A donor in a parabolic dot and a magnetic field

The confinement has ω_x = 4, ω_y = 4 and ω_z = 4, and B = 3 lies along z. In effective atomic units and without spin, H = ½(p + A)² + 8x² + 8y² + 8z² − 1/r, with A = (−1.5y, 1.5x, 0). Enclose E, the lowest level with L_z = m = −1 and odd parity under z → −z, in the 3D continuum.

Bounds, including intermediate ones, are rounded outwards (lower ones down, upper ones up). Gaps and percentages come from the printed numbers.

In this sector H = H₀ − 1/r with H₀ = ½p² + 9.125ρ² + 8z² − 1.5, where ρ² = x² + y². Its transverse frequency is 4.272. Its spectrum in the sector starts at E₀ = 2·4.272 + 1.5·4 − 1.5 ≈ 13.04.

Dropping the harmonic terms leaves the Coulomb level n = 3, so E ≥ −1/18 − 1.5. By the diamagnetic inequality in the half-space z > 0, 0.065(p + A)² − 1/r ≥ −0.125/0.13. The rest of H is at least 12.196, so E ≥ 11.234. The tangent 9.125ρ² ≥ 4.266 − 0.49875/ρ² turns |m| = 1 into 0.05 and n into 2.05, so dropping the well in z, E ≥ 2.647. Giving 0.0425p² to the attraction puts its level n = 3 at −(1/18)/0.085. Then H₀ − 0.0425p² starts at 14.544·√0.915 − 1.5 ≥ 12.412. Together, E ≥ 11.758. From above, the trial function r² e^(−λr) with nℓ = 3d has ⟨H⟩ = 0.5λ² − (1/3)λ − 1.5 + 121/λ², and λ = 4 gives E ≤ 12.730.

To prove E ≥ ε, show that H − ε has no negative eigenvalue. For a share t of the kinetic energy, write H − ε = [t(p² + λ²)/2 − 1/r] + W. The bracket is diagonal in the Sturmians, which are Coulomb functions with the common exponent λ and ⟨1/r⟩ = 1. Its entries are tλn − 1, with n = radial nodes + ℓ + 1, so only the first few are negative. If W ≥ 0, then W ≥ WP(PWP)⁻¹PW for any projector P (Aronszajn), and with P on a few Sturmians that leaves a finite matrix. For one function φ, with w = ⟨s, Wφ⟩ on each Sturmian s, the determinant changes sign, so that one negative eigenvalue is lifted, if ⟨φ, Wφ⟩ + Σw²/(tλn − 1) < 0. Sturmians left out of a table have w = 0.

Take t = 0.07111, λ = 4.5 and ε = 11.796. Then H₀ − 0.035555p² starts at 14.544·√0.92889 − 1.5 ≥ 12.517. That is at least ε + tλ²/2 = 12.51598875, so W ≥ 0. For the single Sturmian φ with nℓ = 3d,
  Wφ = [12.540015/r − 23.421 + 9.125ρ² + 8z²]φ.
The table has each operator's element between s and φ at λ = 1. By scaling, w is their sum with the weights −23.421/4.5 ≈ −5.204667, 9.125/4.5³ ≈ 0.1001372 and 8/4.5³ ≈ 0.08779150, plus 12.540015 for s = φ.
s (nℓ) | overlap | ρ² | z² | w | tλn − 1 | w²/(tλn − 1)
3d | 3 | 24 | 18 | 0.90955 | −0.040015 | −20.674
4d | −√6/2 | −12√6 | −9√6 | 1.4956 | 0.27998 | 7.9892
5d | 0 | 24√21/7 | 18√21/7 | 2.6078 | 0.599975 | 11.335
5g | 0 | −30√14/7 | 30√14/7 | −0.19797 | 0.599975 | 0.065323
6d | 0 | −6√14/7 | −9√14/14 | −0.53232 | 0.91997 | 0.30802
6g | 0 | 6√35/7 | −6√35/7 | 0.062604 | 0.91997 | 0.00426
The last column and ⟨φ, Wφ⟩ = 0.90955 add up to −0.063 < 0. That lifts the bracket's only negative entry, so E ≥ 11.796.

Now P takes all Sturmians with n ≤ N. The upper bound is Rayleigh–Ritz's in the same shells, with its own λ, and both are checked in interval arithmetic.
N | functions | λ | t | lower | upper | gap/binding | seconds, given λ
3 | 1 | 4.5 | 0.07111 | 11.797 | 12.73 | 0.75 | 0.01
4 | 2 | 6 | 0.0491 | 11.798 | 12.04 | 0.19 | 0.01
5 | 4 | 5 | 0.06246 | 11.8017 | 11.883 | 0.065 | 0.02
7 | 9 | 5 | 0.06244 | 11.8019 | 11.813 | 0.0089 | 0.02
9 | 16 | 6 | 0.04897 | 11.80196 | 11.80287 | 7.3e-4 | 0.04
12 | 30 | 8 | 0.03157 | 11.80204 | 11.802162 | 9.8e-5 | 0.05
16 | 56 | 8 | 0.0315 | 11.80215369 | 11.80215436 | 5.4e-7 | 0.04
With E₀ ≈ 13.044003745, the binding energy obeys 1.24184938 ≤ E₀ − E ≤ 1.24185006, and relative gaps use its lower end. The earlier lower bounds fall short of the best upper one by 1080% (free atom), 46% (diamagnetic inequality), 737% (tangent), 3.6% (shared kinetic energy) and 0.50% (one-function projection).

Keeping only the lowest angular momenta, at N = 12 and the same λ, with t searched afresh:
max ℓ | its weight in ψ at N = 16 (uncertified) | lower | upper
2 | 0.99919 | 11.80195 | 11.8090
4 | 8.0e-4 | 11.80199 | 11.802168
6 | 4.1e-7 | 11.80204 | 11.802162
8 | 1.8e-10 | 11.80204 | 11.802162

The best Ritz function's moments (uncertified), with the first trial's in brackets, are ⟨1/r⟩ ≈ 1.26 (1.33), ⟨ρ²⟩ ≈ 0.449 (0.500) and ⟨z²⟩ ≈ 0.358 (0.375).

Other levels, bounded the same way:
sector | level | lower | upper | level − E ≥ | ≤
m = 0, even in z | 1 | 3.7928 | 3.7929 | −8.0094 | −8.0092
m = 0, odd in z | 1 | 8.7105 | 8.7107 | −3.0917 | −3.0914
m = −1, even in z | 1 | 7.4623 | 7.4625 | −4.3399 | −4.3396

The sector's lowest level of H + gρ² is concave in g, and its slope is the mean ⟨ρ²⟩. So the chords between lower bounds at ±g and E ≤ 11.80215436 enclose that mean.
g | lower at g | lower at −g | mean ≥ | ≤
3 | 13.05795071 | 10.32655019 | 0.418 | 0.492
0.3 | 11.93589227 | 11.66628900 | 0.4457 | 0.4529
0.03 | 11.81562153 | 11.78866457 | 0.44890 | 0.44966
The magnetic moment is −dE/dB = 0.5 − 0.75⟨ρ²⟩, so it lies between 0.16275 and 0.16333.